Closing an energy window from both sides: 8 electrons in 7 orbitals of dichlorocarbene

Dichlorocarbene (CCl₂, SMILES Cl[C]Cl, with its heavy atoms numbered from the left). Bond lengths in Å: Cl1–C 1.67. We keep 8 electrons in 7 localized RHF/6-31G orbitals, and freeze the other 32. Filled in the mean field: 1 = σ(Cl1–C), 2 = sp(C), 3 = p(Cl1), 4 = p(Cl3). Empty: 5 = p(C), 6 = σ*(Cl1–C), 7 = outer sp(C). Outer orbitals lie beyond the valence shells.

H = Σ h_pq E_pq + ½ Σ (pq|rs)(E_pq E_rs − δ_qr E_ps), where E_pq = a_p†a_q + b_p†b_q, and a and b annihilate up and down electrons. Our bounds are for this finite model, defined by these rounded integrals, with h_pq = h_qp, (pq|rs) = (qp|rs) = (rs|pq) and all others zero. Repulsion integrals under 10 were replaced by their mean field. All energies are in millihartree.
h11 = −3723, h22 = −3115, h33 = −2832, h44 = −2472, h55 = −2930, h66 = −2827, h77 = −1894, h12 = −178, h16 = 195, h26 = 97, h27 = 414, h34 = −108, h35 = −135, h45 = −252, h67 = 74
(11|11) = 641, (11|22) = 407, (11|33) = 447, (11|44) = 249, (11|55) = 440, (11|66) = 550, (11|77) = 353, (22|22) = 680, (22|33) = 272, (22|44) = 272, (22|55) = 524, (22|66) = 449, (22|77) = 556, (33|33) = 496, (33|44) = 197, (33|55) = 314, (33|66) = 402, (33|77) = 249, (44|44) = 496, (44|55) = 314, (44|66) = 257, (44|77) = 245, (55|55) = 539, (55|66) = 458, (55|77) = 438, (66|66) = 531, (66|77) = 386, (77|77) = 496
(12|12) = 18, (13|13) = 37, (15|15) = 21, (16|16) = 136, (25|25) = 78, (26|26) = 43, (27|27) = 115, (35|35) = 47, (36|36) = 18, (45|45) = 47, (56|56) = 28, (57|57) = 20, (67|67) = 17
(11|12) = 25, (11|16) = −14, (11|26) = −50, (11|27) = −76, (11|34) = 11, (11|45) = 59, (11|67) = −16, (22|16) = −124, (22|26) = 30, (22|27) = −154, (22|34) = 23, (22|35) = 79, (22|45) = 79, (22|67) = −12, (33|16) = 73, (33|26) = −35, (33|27) = −26, (33|35) = −62, (33|45) = 35, (33|67) = −14, (44|16) = −43, (44|26) = 13, (44|27) = −28, (44|35) = 35, (44|45) = −62, (55|12) = 19, (55|16) = −109, (55|27) = −119, (55|34) = 21, (55|35) = 71, (55|45) = 71, (55|67) = −15, (66|12) = 18, (66|16) = −51, (66|26) = −28, (66|27) = −101, (66|34) = 12, (66|35) = 18, (66|45) = 62, (66|67) = −19, (77|16) = −96, (77|26) = 23, (77|27) = −100, (77|34) = 18, (77|35) = 60, (77|45) = 61
(12|16) = −17, (12|26) = −23, (13|25) = 17, (13|36) = 17, (13|56) = −19, (15|25) = 22, (15|56) = −21, (16|27) = 52, (16|34) = −13, (16|35) = −61, (16|45) = −22, (23|25) = 21, (24|25) = 21, (25|56) = −20, (25|57) = −17, (26|67) = −12, (27|35) = −26, (27|45) = −26, (27|67) = 17, (34|35) = 10, (34|45) = 10, (35|45) = 13

We want a narrow window on the energy E of the lowest singlet. Is the lower bound or the trial state more at fault? The variational 2-RDM (two-electron reduced density matrix) lower bound, or bootstrap, is a semidefinite program. Its unknowns are the one- and two-body moments (expectation values), and it minimizes ⟨H⟩ under conditions that the true state meets. The moments that it finds, the minimizer, need not be those of any state. They can be taken real, and averaged over spin rotations and the changes of orbitals' signs that leave H unchanged. We start with the sum rules ⟨N⟩ = 8, ⟨E_pq N⟩ = 8⟨E_pq⟩ and ⟨S²⟩ = 0, and with ⟨O†O⟩ ≥ 0 for every O that removes two electrons (the P condition), adds two (Q) or moves one (G). At each step we try further conditions, going on to larger ones, up to a limit, if none gains much. We shortlist them by their results, and from that list keep the cheapest that gains at least nine tenths as much as the best. We then try some larger trial states, and take the smallest that would gain more than that condition did. As if full CI were out of reach, we allow at most 416 coefficients.

For orbital 1, say, α1 = a1†a1, β1 = b1†b1, α1′ = 1 − α1, n1 = E11, m1 = 2 − n1, S1 is its spin, and z1, s1 and d1 project on zero, single and double occupation. A configuration lists the number of electrons in each orbital. The upper bound comes from a cheap configuration-interaction (CI) trial state, here CI in the configurations 2222000, 2022200, 0222020, 1212110 and 2022002, at −14742.730. Its main configurations, with their weights rounded down, are 2222000 96.5%, 2022200 1.9%, 1212110 0.63%, 0222020 0.52%, 2022002 0.33%. We start from the minimizer's likeliest configuration, and add others, now and later, in order of their gains in perturbation theory. Numbers are computed in floating point unless they are called proved. Proved bounds are rounded outwards. Unproved energies and gains can be off by 1 in their last digit, as we round them so that they add up. Working uses the printed numbers, an expectation value given without working uses the unrounded moments, and a 0 may be a small number rounded.

Step 1. P, Q and G give −14761.286, which leaves a gap of 18.556. We show a few of the moments, rounded, in units of 10⁻⁴. We mostly pick ones that differ a lot from the trial state's, or that a test below depends on.
moment | meaning | trial state | minimizer
d6 | σ*(Cl1–C) doubly occupied | 53 | 89
m3 | holes in p(Cl1) | 63 | 252
n5 | electrons in p(C) | 453 | 676
m1n6 | holes in σ(Cl1–C) times electrons in σ*(Cl1–C) | 274 | 392
m2n6 | holes in sp(C) times electrons in σ*(Cl1–C) | 0 | 175
S1·S6 | spin correlation of σ(Cl1–C) and σ*(Cl1–C) | −47 | −74
E61E72 | electrons from σ(Cl1–C) to σ*(Cl1–C) and from sp(C) to outer sp(C) | 0 | −811
Against the trial state, the minimizer changes the terms of H that move no electrons by +23.32. Among the others, it saves most on moving two electrons from σ(Cl1–C) and sp(C) to σ*(Cl1–C) and outer sp(C) (−8.43), then a pair from p(Cl1) to p(C) (−5.55), then an electron from σ(Cl1–C) to σ*(Cl1–C) (−4.36).
With K = n5 + n6 + n7 electrons excited, ⟨K(K − 1)⟩/⟨K⟩ would be 1 for double excitations alone. It is 1.00 in the trial state and 1.39 in the minimizer, whose excitations come in larger bunches.

Erdahl's T1 condition is ⟨O†O + OO†⟩ ≥ 0 for any sum O of products of three annihilators. The three-body terms cancel. T2 is like T1, but for products of a creator followed by two annihilators. The negative eigenvalues of the whole T1 matrix, over spin orbitals, add up to −767 in those units, with most weight on products of the orbitals 126 (10%), 256 (8%), 257 (8%) and 357 (6%). Those of T2 add up to −4110, led by 5†16 (3%), 2†36 (3%), 6†27 (3%) and 3†25 (2%).

To find the numbered tests, we scan thousands of simple inequalities at the minimizer, and pick a few that it breaks, favouring short ones with a large estimated gain.

(1) This tests the amplitude for moving an electron from σ(Cl1–C) to sp(C) with the T2 operators u = b6†a1a6 and v = b6†a2a6, writing (u,v) for ⟨u†v + vu†⟩.
(u,u) = ⟨α1α6β6′ + α1′α6′β6⟩ = ⟨½ n6 − d6 + ⅔ S1·S6⟩ = ½(274) − 89 + ⅔(−74) ≈ −1.3, which is already impossible
(v,v) = ⟨α2α6β6′ + α2′α6′β6⟩ = ⟨½ n6 − d6 + ⅔ S2·S6⟩ = ½(274) − 89 + ⅔(−4) ≈ 45
(u,v) = ⟨a2†a1α6 − a2†a1β6⟩ = ⟨−⅙ E21n6 − ⅓ E61E26⟩ = −⅙(48) − ⅓(−74) ≈ 16.7
For O = 4u − v, (O,O) = 16(−1.3) + 45 − 8(16.7) ≈ −109, which is impossible. The trial state gives 32.

(2) An odd number of electrons in σ(Cl1–C), sp(C) and σ*(Cl1–C) leaves a net spin. With Y = m1 + m2 − n6 − 1 and T = S1 + S2 + S6, Y + 2Tz is odd, so its square is at least 1, and averaging over rotations gives 3Y² + 4T² ≥ 3.
⟨Y²⟩ = ⟨1 − m1 − m2 + 3 n6 + 2 z1 + 2 z2 + 2 d6 + 2 m1m2 − 2 m1n6 − 2 m2n6⟩ = 10000 − 247 − 509 + 3(274) + 2(66) + 2(224) + 2(89) + 2(86) − 2(392) − 2(175) = 9862
⟨T²⟩ = ⟨¾ s1 + ¾ s2 + ¾ s6 + 2 S1·S2 + 2 S1·S6 + 2 S2·S6⟩ = ¾(115) + ¾(62) + ¾(95) + 2(−7) + 2(−74) + 2(−4) = 34
⟨3Y² + 4T² − 3⟩ = 3(9862) + 4(34) − 30000 = −278, which is impossible. The trial state gives 0.

T2′ extends T2 by letting each of its two squares add its own single annihilators, on any of the same orbitals, to O. Braces limit O to some orbitals. Three sets in braces give the orbitals for each of O's three factors. We can ask that a few orbitals have a positive reduced density matrix, with only the electron numbers and spins that the other orbitals can complete. Its higher moments are new unknowns, shared with any other condition on those orbitals.
A condition's cost is its number of Lagrange multipliers: one for an equation or inequality, and r(r + 1)/2 for each spin block with r rows, which makes 3724 for P, Q and G. Its least eigenvalue is that of its matrix at the current minimizer, in the moments' units, with a row for each distinct product of operators. Its gain is the rise in the bound when we add it and solve again. A density matrix has a row for each allowed state. Higher moments are chosen to make the least eigenvalue as large as possible, even where kept conditions share them.
To search for good orbitals for a type of condition, we estimate the gains of many choices, solve with up to three of the most promising, and list the best. Other candidates may just take the orbitals of a numbered test. In all we solve with 22 conditions, and list 9. From a long list like this one we also drop some at random, but never the best of all.
condition | cost | least eigenvalue | gain
(2) alone | 1 | – | 0.067
(1) with any coefficients | 3 | −7.0 | 0.111
T2 on {6}†{6}{1,2} | 13 | −7.0 | 0.111
density matrix of {1,6} | 15 | −0.41 | 0.006
(2) for every choice of orbitals | 35 | – | 0.071
density matrix of {1,2,6} | 105 | −1.5 | 0.717
T1 on {1,6}{1,2,3}{2,3,6} | 181 | −14 | 0.267
T1 on {1,2,6,7} | 220 | −23 | 0.291
T2′ on {1,2,6}†{2,6}{1,2,6} | 510 | −15 | 0.451
We keep the density matrix of {1,2,6}, and the gap falls to 17.839.

We can also lower the upper bound. The trial state has 6 coefficients, one for each spin-adapted configuration, and we try some with more.
trial state | coefficients | fall in energy
the same CI with 1122011 and 2220200 added | 9 | 5.500
the same CI with 1122011, 2220200, 2121101, 2202200, 2112101, 2022020, 1221110 and 2212100 added | 18 | 11.911
CI with a fixed number of electrons in each group of orbitals (2 in {1,6}, 2 in {2,5}, 2 in {3,7}, 2 in {4}) | 37 | −13.059
multireference CISD (up to two electrons moved from 2222000 or 2022200) | 148 | 13.938
We move to the same CI with 1122011 and 2220200 added, at −14748.230, and the gap falls to 12.339.

Step 2.
moment | meaning | trial state | minimizer
m3 | holes in p(Cl1) | 60 | 262
m3n5 | holes in p(Cl1) times electrons in p(C) | 60 | 357
S2·S5 | spin correlation of sp(C) and p(C) | 0 | 18
S2·S7 | spin correlation of sp(C) and outer sp(C) | −13 | −26
E53² | a pair from p(Cl1) to p(C) | 0 | −1242
⟨K(K − 1)⟩/⟨K⟩ is 1.35, against 1.00 in the trial state.

The negative eigenvalues of T1 add up to −551, led by 257 (11%), 255 (9%), 256 (7%) and 136 (7%). Those of T2 add up to −3417, led by 2†36 (4%), 3†25 (3%), 5†16 (3%) and 2†25 (3%).

(3) The spin of p(C) can couple to sp(C) only while that holds one electron, and S2·S5 is −¾ in a singlet and ¼ in a triplet. So S2·S5 ≤ ¼ s2.
⟨¼ s2 − S2·S5⟩ = ¼(49) − 18 = −5.75, which is impossible. The trial state gives 4.5. Mixing in 5.75/10.25 ≈ 56% of the trial state would repair it, so alone it can close at most that much of the gap.

(4) This tests the amplitude for moving an electron from sp(C) to σ*(Cl1–C) with the T2 operators u = b2†a2a3, v = b7†a3a7 and w = b2†a3a6.
(u,u) = ⟨α2β2′α3 + α2′β2α3′⟩ = ⟨½ m2 − z2 + ⅔ S2·S3⟩ = ½(492) − 221 + ⅔(−17) ≈ 13.7
(v,v) = ⟨α3α7β7′ + α3′α7′β7⟩ = ⟨½ n7 − d7 + ⅔ S3·S7⟩ = ½(119) − 41 + ⅔(4) ≈ 21.2
(w,w) = ⟨β2′α3α6 + β2α3′α6′⟩ = ⟨½ m3 − ¼ m2m3 + ¼ m2n6 − ¼ m3n6 + ⅓ S2·S3 + ⅓ S2·S6 + ⅓ S3·S6⟩ = ½(262) − ¼(140) + ¼(162) − ¼(176) + ⅓(−17) + ⅓(−8) + ⅓(17) ≈ 90
(u,v) = ⟨a2†b7†b2a7⟩ = ⟨−⅔ S2·S7⟩ = −⅔(−26) ≈ 17.3
(u,w) = ⟨−a6†a2β2′ + a6†a2α3′⟩ = ⟨−½ E62m2 + ⅙ E62m3 + ⅙ E63E32⟩ = −½(14) + ⅙(−93) + ⅙(−42) = −29.5
(v,w) = ⟨−a6†b7†b2a7⟩ = ⟨−⅙ E62n7 − ⅓ E72E67⟩ = −⅙(−7) − ⅓(−6) ≈ 3.2
For O = 4u − 3v + w, (O,O) = 16(13.7) + 9(21.2) + 90 − 24(17.3) + 8(−29.5) − 6(3.2) ≈ −170, which is impossible. The trial state gives 28.7. So alone it can close at most 170/198.7 ≈ 86% of the gap.

We solve with 19 conditions, and list 9.
condition | cost | least eigenvalue | gain
(4) alone | 1 | – | 0.110
(3) alone | 1 | – | 0.013
(3) for every choice of orbitals | 42 | – | 0.013
T1 on {3,5}{6,7}{1,2,6} | 308 | −18 | 0.181
T2′ on {1,2,6}†{2,6}{1,2,6} | 510 | 0.01 | 0.000
T1 on {1,2,5,6,7} | 875 | −15 | 0.381
density matrix of {1,2,3,6} | 902 | −0.63 | 0.783
T2 on {2,3,5}†{2,5,6}{1,2,3,6} | 2208 | −19 | 0.256
T1 on {1,2,5,6,7}{1,2,5,6,7}{1,3,5,6,7} | 2355 | −22 | 0.848
The last addition has cut the gain of T2′ on {1,2,6}†{2,6}{1,2,6} from 0.451 to 0.000. We keep the density matrix of {1,2,3,6}, and the gap falls to 11.556.

trial state | coefficients | fall in energy
the same CI with 2121101, 2202200, 2022020 and 2112101 added | 15 | 4.519
the same CI with 2121101, 2202200, 2022020, 2112101, 1221110, 2212100, 0212120 and 2211200 added | 20 | 6.743
CISD (up to two electrons moved from 2222000) | 91 | 7.715
CI with at most two singly occupied orbitals | 245 | −7.431
We move to the same CI with 2121101, 2202200, 2022020 and 2112101 added, at −14752.749, and the gap falls to 7.037.

Step 3.
moment | meaning | trial state | minimizer
d7 | outer sp(C) doubly occupied | 28 | 39
m3 | holes in p(Cl1) | 81 | 228
S1·S6 | spin correlation of σ(Cl1–C) and σ*(Cl1–C) | −53 | −81
S3·S5 | spin correlation of p(Cl1) and p(C) | −44 | −105
E61E53 | electrons from σ(Cl1–C) to σ*(Cl1–C) and from p(Cl1) to p(C) | 1438 | 1794
Against the trial state, the minimizer changes the terms of H that move no electrons by +15.51. Among the others, it saves most on moving two electrons from σ(Cl1–C) and p(Cl1) to p(C) and σ*(Cl1–C) (−4.34), then an electron from σ(Cl1–C) to σ*(Cl1–C) (−4.13), then an electron from p(Cl1) to p(C) (−2.70).
⟨K(K − 1)⟩/⟨K⟩ is 1.32, against 1.00 in the trial state.

The negative eigenvalues of T1 add up to −320, led by 256 (8%), 255 (7%), 257 (5%) and 127 (5%). Those of T2 add up to −2199, led by 5†17 (3%), 6†17 (3%), 2†25 (3%) and 5†27 (3%).

(5) This tests the amplitude for moving two electrons from sp(C) and σ*(Cl1–C) to σ(Cl1–C) and outer sp(C) with the T2 operators u = b7†a1a7, v = b1†a1a6 and w = b7†a2a6.
(u,u) = ⟨α1α7β7′ + α1′α7′β7⟩ = ⟨½ n7 − d7 + ⅔ S1·S7⟩ = ½(116) − 39 + ⅔(−2) ≈ 17.7
(v,v) = ⟨α1β1′α6 + α1′β1α6′⟩ = ⟨½ m1 − z1 + ⅔ S1·S6⟩ = ½(229) − 58 + ⅔(−81) = 2.5
(w,w) = ⟨α2α6β7′ + α2′α6′β7⟩ = ⟨½ n6 − ¼ m2n6 + ¼ m2n7 − ¼ n6n7 + ⅓ S2·S6 + ⅓ S2·S7 + ⅓ S6·S7⟩ = ½(275) − ¼(177) + ¼(196) − ¼(83) + ⅓(−8) + ⅓(−26) + ⅓(2) ≈ 111
(u,v) = ⟨−a6†b7†b1a7⟩ = ⟨−⅙ E61n7 − ⅓ E71E67⟩ = −⅙(3) − ⅓(−3) = 0.5
(u,w) = ⟨a1†a7†a6a2⟩ = ⟨⅙ E12E76 − ⅙ E72E16⟩ = ⅙(−92) − ⅙(186) ≈ −46
(v,w) = ⟨−a1†b7†b1a2⟩ = ⟨⅙ E72m1 − ⅓ E71E12⟩ = ⅙(11) − ⅓(−22) ≈ 9.2
For O = 5u − 4v + 2w, (O,O) = 25(17.7) + 16(2.5) + 4(111) − 40(0.5) + 20(−46) − 16(9.2) ≈ −161, which is impossible. The trial state gives 135. So alone it can close at most 161/296 ≈ 54% of the gap.

Doublet or quartet limits O to that spin.
We solve with 12 conditions, and list 8.
condition | cost | least eigenvalue | gain
(5) alone | 1 | – | 0.024
quartet T1 | 630 | −4.2 | 0.035
density matrix of {1,2,6,7} | 902 | −0.61 | 0.374
T1 on {1,2,5,6,7}{1,2,5,6,7}{1,3,5,6,7} | 2355 | −17 | 0.351
T1 on {1,5,6,7}{1,2,3,6,7}{2,3,5,6,7} | 2556 | −18 | 0.351
T1 on {1,2,3,5,6,7} | 2695 | −18 | 0.366
all of T1 | 6958 | −22 | 0.638
T2 on {1,2,5,6,7}†{1,2,5,6}{2,5,6,7} | 7945 | −17 | 0.307
We keep all of T1, and the gap falls to 6.399.

trial state | coefficients | fall in energy
the same CI with 2212100, 1221110, 1202210 and 1122020 added | 20 | 2.615
CISD (up to two electrons moved from 2222000) | 91 | 3.196
CISDT (up to three electrons moved from 2222000) | 255 | 4.294
multireference CISD (up to two electrons moved from 2222000, 2022200 or 1212110) | 290 | 5.016
We move to the same CI with 2212100, 1221110, 1202210 and 1122020 added, at −14755.364, and the gap falls to 3.784.

Step 4. The unit is now 10⁻⁵.
moment | meaning | trial state | minimizer
d5 | p(C) doubly occupied | 2118 | 2383
m3 | holes in p(Cl1) | 1594 | 2188
n5 | electrons in p(C) | 5452 | 6260
S3·S5 | spin correlation of p(Cl1) and p(C) | −817 | −1045
E61E53 | electrons from σ(Cl1–C) to σ*(Cl1–C) and from p(Cl1) to p(C) | 15977 | 17654

The whole T1 matrix has hardly any negative part. The negative eigenvalues of T2 add up to −4963, led by 2†47 (4%), 5†56 (3%), 5†15 (3%) and 3†15 (3%).

(6) An odd number of electrons in p(Cl1) leaves a net spin. With Y = m3 − 1 and T = S3 + 2 S4 + 2 S5, Y + 2Tz is odd, so 3Y² + 4T² ≥ 3.
⟨Y²⟩ = ⟨1 − m3 + 2 z3⟩ = 100000 − 2188 + 2(359) = 98530
⟨T²⟩ = ⟨¾ s3 + 3 s4 + 3 s5 + 4 S3·S4 + 4 S3·S5 + 8 S4·S5⟩ = ¾(1470) + 3(178) + 3(1494) + 4(−13) + 4(−1045) + 8(−108) = 1022.5
⟨3Y² + 4T² − 3⟩ = 3(98530) + 4(1022.5) − 300000 = −320, which is impossible. The trial state gives 38.

Three-positivity is ⟨O†O⟩ ≥ 0 for every O with terms of degree one and three, with the three-body moments as new unknowns.
We solve with 8 conditions, and list 6.
condition | cost | least eigenvalue | gain
(6) alone | 1 | – | 0.006
density matrix of {3,4,5} | 105 | −0.80 | 0.015
quartet T1 | 630 | 0 | 0.000
density matrix of {1,2,6,7} | 902 | −0.90 | 0.194
three-positivity on {1,2,6,7} | 5732 | −23 | 0.175
T2′ on {1,2,3,4,5,6}†{1,2,3,5,6}{2,3,4,5,6} | 27531 | −103 | 0.369
We keep T2′ on {1,2,3,4,5,6}†{1,2,3,5,6}{2,3,4,5,6}, and the gap falls to 3.415.

trial state | coefficients | fall in energy
the same CI with 0022220 and 2112110 added | 23 | 0.514
the same CI with 0022220, 2112110, 2202020 and 0222200 added | 25 | 0.882
CISDT (up to three electrons moved from 2222000) | 255 | 1.679
multireference CISD (up to two electrons moved from 2222000, 2022200 or 1212110) | 290 | 2.401
We move to the same CI with 0022220 and 2112110 added, at −14755.878, and the gap falls to 2.901.

Step 5. The unit is now 10⁻⁴.
moment | meaning | trial state | minimizer
m3 | holes in p(Cl1) | 172 | 214
n5 | electrons in p(C) | 572 | 619
n6 | electrons in σ*(Cl1–C) | 222 | 263
E61 | an electron from σ(Cl1–C) to σ*(Cl1–C) | 84 | 153
E61E53 | electrons from σ(Cl1–C) to σ*(Cl1–C) and from p(Cl1) to p(C) | 1636 | 1785
Against the trial state, the minimizer changes the terms of H that move no electrons by +6.67. Among the others, it saves most on moving two electrons from σ(Cl1–C) and p(Cl1) to p(C) and σ*(Cl1–C) (−1.82), then an electron from σ(Cl1–C) to σ*(Cl1–C) (−1.04), then a pair from sp(C) to outer sp(C) (−0.88).

The whole T1 matrix has hardly any negative part. The negative eigenvalues of T2 add up to −142, led by 2†47 (5%), 1†16 (4%), 7†27 (4%) and 7†57 (4%).

We solve with 6 conditions, and list 3.
condition | cost | least eigenvalue | gain
density matrix of {1,2,6,7} | 902 | −0.06 | 0.045
quartet T2 on {1,2,3,4,5,7} | 4095 | −2.2 | 0.039
three-positivity on {2,3,4,5,7} | 21330 | −1.9 | 0.065
We keep three-positivity on {2,3,4,5,7}, and the gap falls to 2.836.

trial state | coefficients | fall in energy
the same CI with 2202020, 0222200, 2211200, 0212120, 1012112, 0112121, 0022022 and 2120201 added | 33 | 1.124
CI with no singly occupied orbital (DOCI) | 35 | −16.328
CISD (up to two electrons moved from 2222000) | 91 | 0.067
multireference CISD (up to two electrons moved from 2222000 or 2022200) | 148 | 0.790
We move to the same CI with 2202020, 0222200, 2211200, 0212120, 1012112, 0112121, 0022022 and 2120201 added, at −14757.002, and the gap falls to 1.712.

We stop here, as the conditions' gains have become small next to their total so far.

These five additions cost 56826. Leaving out each addition in turn would lose 0.000, 0.027, 0.048, 0.314 and 0.065. So the density matrix of {1,2,6} could now be dropped. For comparison, with the last trial state, P, Q and G would leave 2.459 with all of T1 at a cost of 6958, or 1.132 with all of T2′ at a cost of 74781.

For the conditions that we kept, the Lagrange multipliers write H as a constant plus terms with nonnegative expectation values (a sum-of-squares certificate, too long to print). Rounding them and the trial state, checking in exact arithmetic and rounding the result outwards proves −14758.714 ≤ E ≤ −14757.002.
Evaluating the certificate in the trial state shows where the remaining gap is, rounded so as to add up: 0.044 in P, 0.130 in Q, 0.921 in G, 0.003 in the density matrix of {1,2,6}, 0.111 in the density matrix of {1,2,3,6}, 0.128 in all of T1, 0.287 in T2′ on {1,2,3,4,5,6}†{1,2,3,5,6}{2,3,4,5,6} and 0.088 in three-positivity on {2,3,4,5,7}. Full CI, which is affordable here, gives −14758.010, so 1.008 of the gap is the trial state's own error.